10 repelling beads joined by 13 springs

Classical beads a to j move in three dimensions. Each of the springs ab, ag, ah, bc, bh, cd, cj, de, ef, fg, fi, gh, ij has the energy r²/2, and each of the 45 pairs of beads adds 1/r², r being their distance. Springs can cross. Enclose the lowest energy E₀.

Bounds are rounded outwards (lower ones down, upper ones up), the best c down, and energies in other dimensions up. Unless stated otherwise, gaps come from the printed bounds.

For any w > 0, 1/r² ≥ m(w) − wr²/2 with m = √(2w), and equality at w = 2/r⁴. Giving each pair a weight w leaves Σ m(w) plus a quadratic form in the positions, with the matrix Ω = L − L(w), where L is the springs' graph Laplacian and L(w) that of the weights. So Ω ⪰ 0 proves E₀ ≥ Σ m(w).

Equal weights. The degrees are 3, 3, 3, 2, 2, 3, 3, 3, 2, 2, and det(λ − L) = λ(λ − 1)(λ − 3)²(λ − 4)(λ − 5)(λ² − 4λ + 2)(λ² − 6λ + 6). Its lowest nonzero root, 0.58579, must cover the eigenvalue 10w of L(w), so w = 0.05857 (rounded down) and E₀ ≥ 15.40.

Paths. There are 13, 15, 17 pairs at graph distances D = 1, 2, 3. Try w = c/D⁴. By Cauchy–Schwarz a pair's r² is at most D times the sum of r² along a shortest path, so it loads each spring there by c/D³, shared equally among such paths. The loads, divided by c, are
bc fg: 1 + 4/8 + 7/27 = 1.7593
cd cj ef fi: 1 + 3/8 + (9/2)/27 = 1.5417
de ij: 1 + 2/8 + (7/2)/27 = 1.3796
ab ag bh gh: 1 + (3/2)/8 + 3/27 = 1.2986
ah: 1
Loads up to 1 keep Ω ⪰ 0, so c ≈ 0.5684. The unrounded c gives m ≈ 1.0662, 0.2666, 0.1185 and E₀ ≥ 19.87. Testing Ω directly allows c = 0.6876, for 21.85.

Free weights. E is convex in the Gram matrix of the beads, so its minimum in 9 dimensions is easy to find, and its unrounded distances give the best w, here rounded down.
pairs | D | r | w | m | r in 3D
ab ag bh gh | 1 | 1.310 | 0.678 | 1.16447 | 1.31
ah | 1 | 1.129 | 1.23 | 1.56844 | 1.12
bc fg | 1 | 1.482 | 0.414 | 0.90995 | 1.48
cd cj ef fi | 1 | 1.399 | 0.521 | 1.02078 | 1.40
de ij | 1 | 1.340 | 0.619 | 1.11265 | 1.34
ac af ch fh | 2 | 2.519 | 0.0497 | 0.31528 | 2.52
bd bj eg gi | 2 | 2.455 | 0.055 | 0.33166 | 2.46
bg | 2 | 1.937 | 0.142 | 0.53292 | 1.93
ce ci df fj | 2 | 2.273 | 0.0749 | 0.38704 | 2.27
dj ei | 2 | 2.154 | 0.0928 | 0.43081 | 2.15
ad ae ai aj dh eh hi hj | 3 | 3.183 | 0.0194 | 0.19698 | 3.00–3.38
be bi dg gj | 3 | 2.936 | 0.0269 | 0.23195 | 2.94
bf cg | 3 | 2.614 | 0.0428 | 0.29257 | 2.61
cf | 3 | 2.394 | 0.0609 | 0.34900 | 2.39
di ej | 3 | 2.537 | 0.0482 | 0.31048 | 2.53
Ω has the diagonal 0.237, 0.881, 1.191, 0.523, 0.523, 1.191, 0.881, 0.237, 0.523, 0.523, and exact elimination finds only the positive pivots 0.237, 0.444, 0.575, 0.245, 0.111, 0.02, 0.02, 0.001, 0.003. So E₀ ≥ 23.943. Weights of 14 digits (0.01 s) give 23.958, and with the best of 150 descents in 3D,
23.958 ≤ E₀ ≤ 23.970.

Relative to the upper bound, the gap is 36% with equal weights, 17% with paths, 8.8% with the best c and 0.050% with free weights. The relaxed optimum spans 4 dimensions (numerically), with Σx² = 13.7, 6.54, 4.64, 0.637 along its principal axes. The trial has Σx² = 13.8, 6.52, 5.23. Of the gap, from unrounded values, 0.3% is the quadratic form Ω, and the tangents lose 99.7%, led by the row of ad (98.5%). The best energies found in 1D (39.766) and in 2D (26.365) obey the same bound.